Is there a gap in a weighted Fredkin chain?

Each site of an infinite chain has the states |u⟩, |d⟩, and H = Σhᵢ, where hᵢ acts on 3 consecutive sites as P₁ + 2P₂ + P₃, with orthogonal projectors on
P₁: 2|udu⟩ − |uud⟩
P₂: 2|dud⟩ − 3|udd⟩
P₃: |uuu⟩
Bound Δ, the infimum of the positive spectrum over all finite defects and domain walls between zero-energy states.

All bounds are rounded outwards (lower ones down, upper ones up). The percentage width comes from the printed bounds, as does the percentage after “at least”, which is rounded down.

The moves conserve the count N(d). Up to period 3, the repeating pattern on which no term acts is d.

Upper bounds. H maps a finite defect in such patterns only to other shapes and positions of it, and any positive level among these is at least Δ (z is the Bloch phase per step, tried at ±1). A search of hundreds of defects for low levels gave this example:
- …ddd u ddd… only hops, in steps of 1. On it 13H = 26 − 12z − 12z⁻¹. At z = 1 this is 2/13.

On 4 sites, h₁+h₂ splits the strings on which it acts into connected classes:
uuuu: 2
uuud uudu uduu: [[6,−2,0], [−2,5,−2], [0,−2,4]]/5, eigenvalues 2/5, 1, 8/5
uudd udud: [[103,−86], [−86,92]]/65, characteristic polynomial 65x² − 195x + 32, eigenvalues 0.174, 2.83
uddu duud dudu: [[90,0,−60], [0,13,−26], [−60,−26,92]]/65, characteristic polynomial x(65x² − 195x + 98), eigenvalues 0, 0.638, 2.36
uddd dudd ddud: [[18,−12,0], [−12,26,−12], [0,−12,8]]/13, eigenvalues 0, 14/13, 38/13
duuu: 1

On 5 sites, h₁+h₂+h₃ has these classes:
uuuuu: 3
uuuud uuudu uuduu uduuu: [[11,−2,0,0], [−2,10,−2,0], [0,−2,5,−2], [0,0,−2,9]]/5, characteristic polynomial (x − 2)(25x³ − 125x² + 187x − 79), eigenvalues 0.716, 1.72, 2, 2.56
uuudd uudud uuddu uduud ududu: [[168,−86,0,0,0], [−86,105,0,−26,0], [0,0,103,0,−86], [0,−26,0,65,−26], [0,0,−86,−26,144]]/65, eigenvalues 0.339, 0.606, 1.22, 3.30, …
uuddd ududd uddud duudd dudud: [[103,−86,0,0,0], [−86,182,−60,0,0], [0,−60,130,0,−60], [0,0,0,103,−86], [0,0,−60,−86,132]]/65, eigenvalues 0.143, 0.650, 1.80, 3.32, …
udduu duuud duudu duduu: [[90,0,0,−60], [0,78,−26,0], [0,−26,65,−26], [−60,0,−26,92]]/65, characteristic polynomial 325x⁴ − 1625x³ + 2648x² − 1604x + 288, eigenvalues 0.310, 0.796, 1.50, 2.39
udddu duddu dduud ddudu: [[90,−60,0,0], [−60,130,0,−60], [0,0,13,−26], [0,−60,−26,92]]/65, characteristic polynomial x(845x³ − 4225x² + 5624x − 1828), eigenvalues 0, 0.484, 1.47, 3.05
udddd duddd ddudd dddud: [[18,−12,0,0], [−12,26,−12,0], [0,−12,26,−12], [0,0,−12,8]]/13, characteristic polynomial x(x − 2)(169x² − 676x + 388), eigenvalues 0, (26 − 12√2)/13, 2, (26 + 12√2)/13
duuuu: 2
dduuu: 1

A short certificate, checked exactly, is M = 0.28{h₁,h₂} + 0.45{h₂,h₃} + 0.27{h₃,h₄} + 0.65{h₁,h₃} + 0.35{h₂,h₄} + {h₁,h₄} + ΣᵢΣ_P aᵢ(P) g(P) Pᵢ ≥ 0, where h = Σg(P) P:
projector | g | a₁, a₂, a₃, a₄ | g − Σa
P₁ | 1 | −0.25, 0.3, 0.69, 0.17 | 0.09
P₂ | 2 | 0.4, 0.65, 0.6, 0.26 | 0.09
P₃ | 1 | −0.19, 0.98, 0.1, 0.02 | 0.09
The anticommutators have total weight 1 at each distance up to 3, as in H², and farther terms commute and have products ≥ 0. So the translates of M add up to at most H² − 0.09H, and Δ ≥ 0.09.

Lower bounds. Let εₘ be the least nonzero level of m consecutive terms with open ends. Terms more than 2 apart commute, so their products are ≥ 0, and ‖h‖ ≤ 2. Squaring the block and adding its translates, as Knabe did, then gives Δ ≥ (mεₘ − 2² × 2)/(m − 2), which no length below makes positive. More flexibly, a semidefinite program makes Σᵢⱼhᵢhⱼ/(m − |i − j|) − γΣhᵢ/m + Y⊗1 − 1⊗Y ≥ 0 on the block, where Y acts on the excited states of m − 1 terms, within each class of strings that they connect. Over all translates Y cancels and only distant products are missing, so H² ≥ γH and Δ ≥ γ.
m | largest matrix | εₘ ≥ | in the class of | unknowns in Y | γ | seconds
3 | 5 | 0.1432 | uuddd | 17 | fails (≈ −0.33) | 0.02
4 | 9 | 0.1274 | uudddd | 65 | 0.153846 | 0.05
5 | 14 | 0.1190 | uuddddd | – | not run | 0.01
6 | 28 | 0.1143 | uudddddd | – | not run | 0.02
7 | 48 | 0.1116 | uuddddddd | – | not run | 0.03
8 | 90 | 0.1100 | uudddddddd | – | not run | 0.06
9 | 165 | 0.1091 | uuddddddddd | – | not run | 0.1

What mattered at m = 4. Each version of that inequality is limited by a worst block state (uncertified), whose products at distance 0, 1, … add up to about the best γ, in units of its energy. With Y = 0 it has 2, 13, 39, 46% of its energy on successive terms, whereas Y forces equal shares.
version | % of its energy in the leading parts of h | products by distance | γ
Y = 0 | P₂: 62, P₁: 38 | 1.616, −1.022, −0.976, 0.009 | none
no products beyond distance 2 | P₂: 98, P₁: 2 | 1.985, −1.299, −0.856 | none
full | P₂: 100 | 2.000, −1.846, ≈0, ≈0 | 0.153846

So 0.153846 ≤ Δ ≤ 2/13, a width of under 0.001% of the upper bound. The level ε₉ ≤ 0.1092, with <1, <1, 1, 2, 4, 8, 19, 52, 14% of its energy on successive terms, lies at least 29% below Δ: the ends put it inside the bulk gap.